The electric field gradient at Al in AlCN from density matrices under an energy cap

AlCN is linear, in the order Al–C–N along z. It has Al–C = 2.03 Å and C–N = 1.17 Å. Ĥ is the Coulomb Hamiltonian of 8 electrons (18 more are frozen) in 9 orbitals: 8σ² 2π⁴ 9σ² of Hartree–Fock (RHF) in cc-pVDZ, and the lowest 5 of the 6 virtual combinations closest to the STO-3G space. Its rounded integrals define a finite-basis problem, not the continuum one. Energies are in mEh, with totals counted from E(RHF) = −334.228 Eh. The Fock levels are 8σ −543 (75% on N), 2π −458 (53% on N), 9σ −342 (87% on Al), 3π 134 (89% on Al), 4π 353 (51% on C) and 10σ 375 (75% on Al). Percentages are uncertified weights of orbitals on atoms and, below, of vectors in excitations i → a of the RHF determinant (only the largest are listed).

ψ is the lowest of 1386 ¹A₁ states (in C₂v), and A is the electric field gradient at Al, Σq(3z² − r²)/r⁵ over all other charges q, about that nucleus (in a.u.). Operators are projected on these states. Enclose ⟨A⟩ in ψ by semidefinite programs over the 504 elements of the one- and two-electron density matrices, given the electron number N, the spin S and an upper bound U on the energy. Bounds are rounded outwards. Widths are taken from the printed bounds; other table entries, intermediate steps and diagnostics use unrounded values.

The one-electron matrix of A has the rounded eigenvalues −2.355, −0.027 (×2), −0.02, −0.008 (×2), 0.01, 1.122 (×2), and the nuclei and frozen electrons add −0.226. Filling the unrounded ones from either end with 4 pairs gives A₋ = −5.09 ≤ A ≤ A₊ = 4.27. Shell by shell, RHF gives −0.2258 (nuclei and frozen electrons) − 2×0.0511 (8σ) − 4×0.0100 (2π) − 2×0.2802 (9σ) ≈ −0.928. Every state has ⟨O†O⟩ ≥ 0 for O ~ aa (D), a†a† (Q) and a†a (G), and ⟨O†O + OO†⟩ ≥ 0 for aaa (T1) and a†aa (T2). For O ~ a†a that keep its spin and spatial symmetry, the eigenstate ψ also obeys 9 Brillouin equations ⟨[Ĥ, O]⟩ = 0 (B) and, being the lowest, stability, ⟨[O†, [Ĥ, O]]⟩ ≥ 0 (St). So ⟨A⟩ lies between the extremes of A over all density matrices that pass these tests and have ⟨Ĥ⟩ ≤ U; no gap is needed. With U = −100.99, from full CI, verified dual solutions give these intervals, whose widths are in units of 0.0857, the distance from RHF's −0.9285 to the uncertified true −0.8428:
conditions | largest block | seconds | energy ≥ | ⟨A⟩ | width
D and occupations ≤ 2 | 18 | 0.54 | −2331 | [−5.06, 4.25] | 110
DQ | 18 | 0.65 | −1029 | [−4.13, 2.79] | 81
DQG | 27 | 1.3 | −110.2 | [−1.18, −0.51] | 7.8
DQG + B | 27 | 1.6 | −110.2 | [−0.97, −0.63] | 4.0
DQG + T1 + T2 | 189 | 73 | −101.94 | [−0.95, −0.74] | 2.5
DQG + T1 + T2 + B | 189 | 76 | −101.94 | [−0.884, −0.793] | 1.1

B removes 49% of the DQG width. It cannot raise the energy bound, since the relaxed set is closed under orbital rotations. T1 and T2 take the distance from that bound to U from 9.21 to 0.95, for which a square-root law predicts a width of 0.67×√(0.95/9.21) ≈ 0.22; it is 0.21. Keeping occupations between 0 and 2, DQG + B gives [−1.04, −0.46] without D, [−1.02, −0.56] without Q and [−3.72, 2.70] without G.

On states of this N and S, with the squares O†O sorted by O's spin, the DQG certificates read, with rounded multipliers, A + 1.18 ⪰ 0.0198(U − Ĥ) + squares, whose mean in ψ includes 59% from singlet G, 19% from triplet G and 8.8% from singlet Q; and −0.51 − A ⪰ 0.0168(U − Ĥ) + squares, whose mean in ψ includes 53% from singlet G, 15% from singlet D and 13% from triplet G. DQG's extreme one-electron density matrices (uncertified) differ most in:
element | of A | at the minimum | in ψ | at the maximum
9σ–10σ | 0.765 | −0.135 | 0.019 | 0.154
8σ–10σ | 0.26 | −0.078 | −0.019 | 0.025
9σ | −0.28 | 1.950 | 1.940 | 1.867
2π–3π | 0.068 | −0.006 | 0.001 | 0.056
The minimum has |⟨[Ĥ, O]⟩| = 170 for the rotation of 9σ into 10σ, and a violated doublet T2 condition, led by a†(4π) a(4π) a(2π). The maximum has |⟨[Ĥ, O]⟩| = 140 for the rotation of 9σ into 10σ, and a violated doublet T2 condition, led by a†(9σ) a(9σ) a(3π).

Looser caps give these intervals, beside the extremes over genuine states under the same cap:
cap U | all ¹A₁ states (uncertified) | DQG | DQG + B | DQG + B + St
none | – | [−5.09, 4.27] | [−5.00, 4.23] | [−5.00, 3.53]
0 (RHF) | [−2.16, 0.20] | [−2.22, 0.32] | [−1.47, 0.15] | [−1.47, 0.15]
−94.4 (CISD) | [−1.13, −0.58] | [−1.29, −0.41] | [−1.00, −0.56] | [−1.00, −0.56]
−100.99 (full CI) | [−0.848, −0.837] | [−1.18, −0.51] | [−0.97, −0.63] | [−0.97, −0.63]

Under the RHF and CISD caps, DQG + B gives a narrower interval than perfect knowledge of which density matrices belong to states would. The RHF value, −0.9285, is first excluded by DQG + T1 + T2 + B, and that proves that correlation in this space raises ⟨A⟩ by 0.044 to 0.136 a.u. ⟨A⟩ is negative, as DQG is the first to prove.